Gap of a valence-bond solid of spins 2 and 3/2

An infinite chain repeats the sites A, B, C, D, of spins 2, 3/2, 3/2, 2. H = Σhᵢ has P(7/2) on AB, P(2) + P(3) on BC, 4P(7/2) on CD and 3P(2) + 3P(3) + 3P(4) on DA, where P(J) projects two neighbours on total spin J. Bound the bulk gap Δ.

All bounds are rounded outwards (lower ones down, upper ones up). The percentage width comes from the printed bounds, as does the percentage after “at least”, which is rounded down.

The ground state Ω has n = 1, 2, 1, 3 spin-½ singlets on AB, BC, CD, DA, which caps J at 5/2, 1, 5/2, 1, and is unique by the AKLT argument. With x = Sᵢ·Sᵢ₊₁:
AB: J = 1/2, 3/2, 5/2, 7/2 has x = −9/2, −3, −1/2, 3, so h = (2x + 9)(x + 3)(2x + 1)/630
BC: J = 0, 1, 2, 3 has x = −15/4, −11/4, −3/4, 9/4, so h = −(4x + 15)(4x + 11)(x − 3)/360
CD: J = 1/2, 3/2, 5/2, 7/2 has x = −9/2, −3, −1/2, 3, so h = 2(2x + 9)(x + 3)(2x + 1)/315
DA: J = 0, 1, 2, 3, 4 has x = −6, −5, −3, 0, 4, so h = (x + 6)(x + 5)(x − 2)(x − 3)/60

Upper bounds. The single mode ΣuᵢSᵢᶻΩ is orthogonal to Ω. Sᵢᶻ raises a bond's total spin J by at most 1, so the bond costs K|uᵢ − uᵢ₊₁|², with K the product of the top J's probability, the mean squared matrix element and the first penalty. Correlations are ⟨SᵢᶻSⱼᶻ⟩ = (Sᵢ+1)(Sⱼ+1)/3 times −n/(n+2) for each bond between.
bond | J: probability | squared element | K | −n/(n+2)
AB | 1/2: 1/4, 3/2: 2/5, 5/2: 7/20 | 5/2 → 7/2: 8/21 | 2/15 | −1/3
BC | 0: 3/8, 1: 5/8 | 1 → 2: 2/3 | 5/12 | −1/2
CD | 1/2: 1/4, 3/2: 2/5, 5/2: 7/20 | 5/2 → 7/2: 8/21 | 8/15 | −1/3
DA | 0: 2/5, 1: 3/5 | 1 → 2: 7/6 | 21/10 | −3/5
For uᵢ = (−1)ⁱ a cell has energy 191/15 and squared norm 1913/87, so Δ ≤ 5539/9565. Multiplying uᵢ by 2, 4, 2, −1 on A, B, C, D changes these to 673/30 and 1849/29, so Δ ≤ 0.352. Optimizing a plane wave that alters Ω's matrix-product tensors on 1, 2, 3 sites (17, 84, 272 parameters, 0.4 s) gives Δ ≤ 0.324, 0.298, 0.294 at a phase per cell of 0. On 2 sites, waves with Sᶻ = 0, 1, 2 give 0.298, 0.298, 0.901.

On three sites the penalized spins of the two bonds overlap by 6j symbols. The lowest sectors of h₁ + h₂ with several states in which both bonds can be penalized:
sites | total spin | bond spins | overlaps | least nonzero level
ABC | 2 | 7/2 × 2,3 | [[2√35/35,√7/35]] | (E − 1)(25E² − 50E + 22) = 0, E = (5 − √3)/5
ABC | 3 | 7/2 × 2,3 | [[√21/7,√70/35]] | (E − 1)(35E² − 70E + 18) = 0, E = (35 − √595)/35
ABC | 4 | 7/2 × 2,3 | [[√35/7,√14/7]] | 1
BCD | 2 | 2,3 × 7/2 | [[2√35/35], [√7/35]] | (E − 1)(25E² − 125E + 88) = 0, E = (25 − √273)/10
BCD | 3 | 2,3 × 7/2 | [[√21/7], [√70/35]] | (E − 1)(35E² − 175E + 72) = 0, E = 0.4524
BCD | 4 | 2,3 × 7/2 | [[√35/7], [√14/7]] | 1
CDA | 3/2 | 7/2 × 2,3 | [[2√35/35,√7/35]] | 11/5
CDA | 5/2 | 7/2 × 2,3,4 | [[6√15/35,3√42/70,√10/70]] | (E − 3)²(25E² − 175E + 144) = 0, E = (35 − √649)/10
CDA | 7/2 | 7/2 × 2,3,4 | [[√30/7,√70/14,√6/14]] | 3
CDA | 9/2 | 7/2 × 3,4 | [[√154/14,√42/14]] | 3
DAB | 3/2 | 2,3 × 7/2 | [[2√35/35], [√7/35]] | (E − 3)(25E² − 100E + 66) = 0, E = (10 − √34)/5
DAB | 5/2 | 2,3,4 × 7/2 | [[6√15/35], [3√42/70], [√10/70]] | 2/5
DAB | 7/2 | 2,3,4 × 7/2 | [[√30/7], [√70/14], [√6/14]] | 3
DAB | 9/2 | 3,4 × 7/2 | [[√154/14], [√42/14]] | 3
Over all sectors, listed or not, the nonzero levels are at least 0.303 on ABC; 0.4523 on BCD; 0.9524 on CDA; 2/5 on DAB. As H² ≥ Σ(hᵢ + hᵢ₊₁)² − Σhᵢ², and h² is at most its largest weight times h, H² ≥ γH holds with γ, set by CD, equal to 0.4523 + 0.9524 − 4, which is not positive.

Lower bounds. Let εₘ be the least nonzero level of m consecutive terms with open ends. Terms more than 1 apart commute, so their products are ≥ 0, and ‖h‖ ≤ 4. Squaring the block and adding its translates, as Knabe did, then gives Δ ≥ (mεₘ − 4)/(m − 1), which no length below makes positive. More flexibly, a semidefinite program makes Σᵢⱼhᵢhⱼ/(m − |i − j|) − γΣhᵢ/m + Y⊗1 − 1⊗Y ≥ 0 on the block, where Y acts on the excited states of m − 1 terms, within each total spin. Over all translates Y cancels and only distant products are missing, so H² ≥ γH and Δ ≥ γ.
m | largest matrix | εₘ ≥ | its total spin and sites | unknowns in Y | γ | seconds
2 | 4 | 0.3030 | 3, ABC | 7 | fails (≈ −0.72) | 0.06
3 | 13 | 0.3123 | 1, ABCD | 94 | 0.146 | 0.3
4 | 52 | 0.3163 | 3, DABCD | 1225 | 0.266 | 2
5 | 216 | 0.3255 | 3/2, CDABCD | – | not run | 0.3

What mattered at m = 4. Each version of that inequality is limited by a worst block state (uncertified), whose products at distance 0, 1, … add up to about the best γ, in units of its energy. With Y = 0 it has 12, 27, 45, 16% of its energy on successive terms, whereas Y forces equal shares, on average over where the block starts.
version | % of its energy in the leading parts of h | products by distance | γ
Y = 0 | AB(7/2): 45, DA(2): 24, BC(2): 16, CD(7/2): 12, the rest: 3 | 1.8931, −2.0684, 0.1755, 0.0036 | 0.00383
no products beyond distance 1 | AB(7/2): 36, BC(2): 27, DA(2): 19, CD(7/2): 14, the rest: 4 | 1.835, −1.836 | none
full | AB(7/2): 46, BC(2): 35, DA(2): 11, CD(7/2): 7, the rest: 1 | 1.438, −1.286, 0.109, 0.006 | 0.266

So 0.266 ≤ Δ ≤ 0.294, a width of 9.5% of the upper bound. The bound from the best explicit u above is too high by at least 19%.